Heat-bath dynamics of sequences of 4 letters with forbidden neighbours

Each site of an infinite chain holds one of a, b, c, d. There may be no string ad, bc, cb, cd, da or dc. A configuration's weight has a factor 3 for each d. At rate 1 each site is redrawn given all the others. Bound the generator's gap Δ in equilibrium.

All bounds are rounded outwards (lower ones down, upper ones up). The percentage width comes from the printed bounds.

Minus the generator is H = Σhᵢ, with projectors hᵢ = 1 − (conditional average over site i). In each context, with a dot for that site, the odds of a:b:c:d are
1:1:1:0 in a·a
1:1:0:0 in a·b b·a
1:0:1:0 in a·c c·a c·c
1:1:0:3 in b·b
0:1:0:3 in b·d d·b d·d
Elsewhere its value is forced.
The moves connect all fillings of 3 or more sites, so only constants are invariant.

H² is H plus anticommutators, and only nearby ones can be negative. They obey {hᵢ,hⱼ} ≥ −c(hᵢ + hⱼ), with c the largest canonical correlation below 1 between the two sites, given the rest. The leading cases, one for each nonzero value:
context | joint weights | c²
a··a | [[1,1,1,0], [1,1,0,0], [1,0,1,0], [0,0,0,0]] | (36x − 1)(4x − 1) = 0, x = 1/4
a··b | [[1,1,0,0], [1,1,0,3], [1,0,0,0], [0,0,0,0]] | 60x² − 31x + 3 = 0, x = (31 + √241)/120
a··c | [[1,0,1,0], [1,0,0,0], [1,0,1,0], [0,0,0,0]] | 1/6
a··d | [[0,1,0,0], [0,1,0,3], [0,0,0,0], [0,0,0,0]] | 3²/(1·4·2·3) = 3/8
b··b | [[1,1,0,0], [1,1,0,3], [0,0,0,0], [0,3,0,9]] | 1600x² − 564x + 9 = 0, x = 0.336
b··d | [[0,1,0,0], [0,1,0,3], [0,0,0,0], [0,3,0,9]] | 3/20
So c ≤ 0.623: H² ≥ (1 − 2c)H has coefficient −0.246 and fails.

The transfer matrix on a, b, c, d is [[1,1,1,0], [1,1,0,3], [1,0,1,0], [0,1,0,3]]. From x⁴ − 6x³ + 7x² + 4x − 3 = 0 its top eigenvalue is 4.097, with left vector (1, 2.774, 0.3229, 7.588) and right (1, 2.774, 0.3229, 2.529). Unrounded, these give P(aa) = 0.00872, P(ab) = 0.0242, P(ac) = 0.00282, P(ba) = 0.0242, P(bb) = 0.0671, P(bd) = 0.184, P(ca) = 0.00282, P(cc) = 0.000910, P(db) = 0.184, P(dd) = 0.502, which add up to 1 before rounding.

Upper bounds. A test function Σₓe^(ikx)uₓ gives Δ ≤ f/S, its Dirichlet form over its variance, per site. Below, [w] is 1 where the string w occurs and 0 elsewhere. For u = [a] at k = 0, f sums probability × rate × |change|² over one direction of each move that contributes: a(b→a)a 0.00213 × 1/3 × 1; a(b→a)b 0.00590 × 1/2 × 1; a(c→a)a 0.00213 × 1/3 × 1; a(c→a)c 0.000688 × 1/2 × 1; b(b→a)a 0.00590 × 1/2 × 1; b(b→a)b 0.0164 × 1/5 × 1; b(d→a)b 0.0491 × 1/5 × 1; c(c→a) 0.000910 × 1/2 × 1. S is the Fourier sum of the covariances at all distances, and both come from unrounded values. The best few distinct bounds from each length of string, with k the best multiple of π/2 or π/3 for each u:
u | mean | covariance at distance 0, 1, … | k | S | f | Δ ≤
[a] | 0.0357 | 0.0344, 0.00744, 0.00511 | 0 | 0.0695 | 0.0212 | 0.306
[c] | 0.00373 | 0.00371, 0.000896, 0.000430 | 0 | 0.007203 | 0.002218 | 0.308
[a] − [d] | −0.650 | 0.299, 0.0884, 0.0419 | 0 | 0.6443 | 0.2197 | 0.341
[c] − [d] | −0.682 | 0.224, 0.0380, 0.0257 | 0 | 0.399 | 0.181 | 0.454
[ab] | 0.0242 | 0.0236, −0.000585, 0.000856 | 0 | 0.02477 | 0.01452 | 0.587
[ac] | 0.00282 | 0.00281, −7.93×10⁻⁶, 0.000160 | 0 | 0.003433 | 0.001530 | 0.446
Optimizing u on 2, 3, 4, 5 sites (6, 16, 42, 110 parameters, 0.06 s) gives Δ ≤ 0.147, 0.126, 0.119, 0.116 at k = 0.

Lower bounds. Let εₘ be the least nonzero level of m consecutive terms with the worst fixed boundary. Terms more than 1 apart commute, so their products are ≥ 0, and ‖h‖ ≤ 1. Squaring the block and adding its translates, as Knabe did, then gives Δ ≥ (mεₘ − 1)/(m − 1), which no length below makes positive. A semidefinite program also finds a γ for which H² − γH splits into positive m-term pieces and positive distant products, so Δ ≥ γ.
m | largest matrix | εₘ ≥ | that boundary | unknowns in the program | γ | seconds
2 | 7 | 0.3773 | a…b | 14 | fails (≈ −0.22) | 0.03
3 | 18 | 0.1898 | a…b | 136 | fails (≈ −0.10) | 0.09
4 | 46 | 0.1286 | a…a | 1038 | 0.0115 | 0.7
5 | 119 | 0.0948 | a…a | 7392 | 0.0482 | 78
6 | 309 | 0.0805 | a…a | – | not run | 0.5

So 0.0482 ≤ Δ ≤ 0.116, a width of 58% of the upper bound.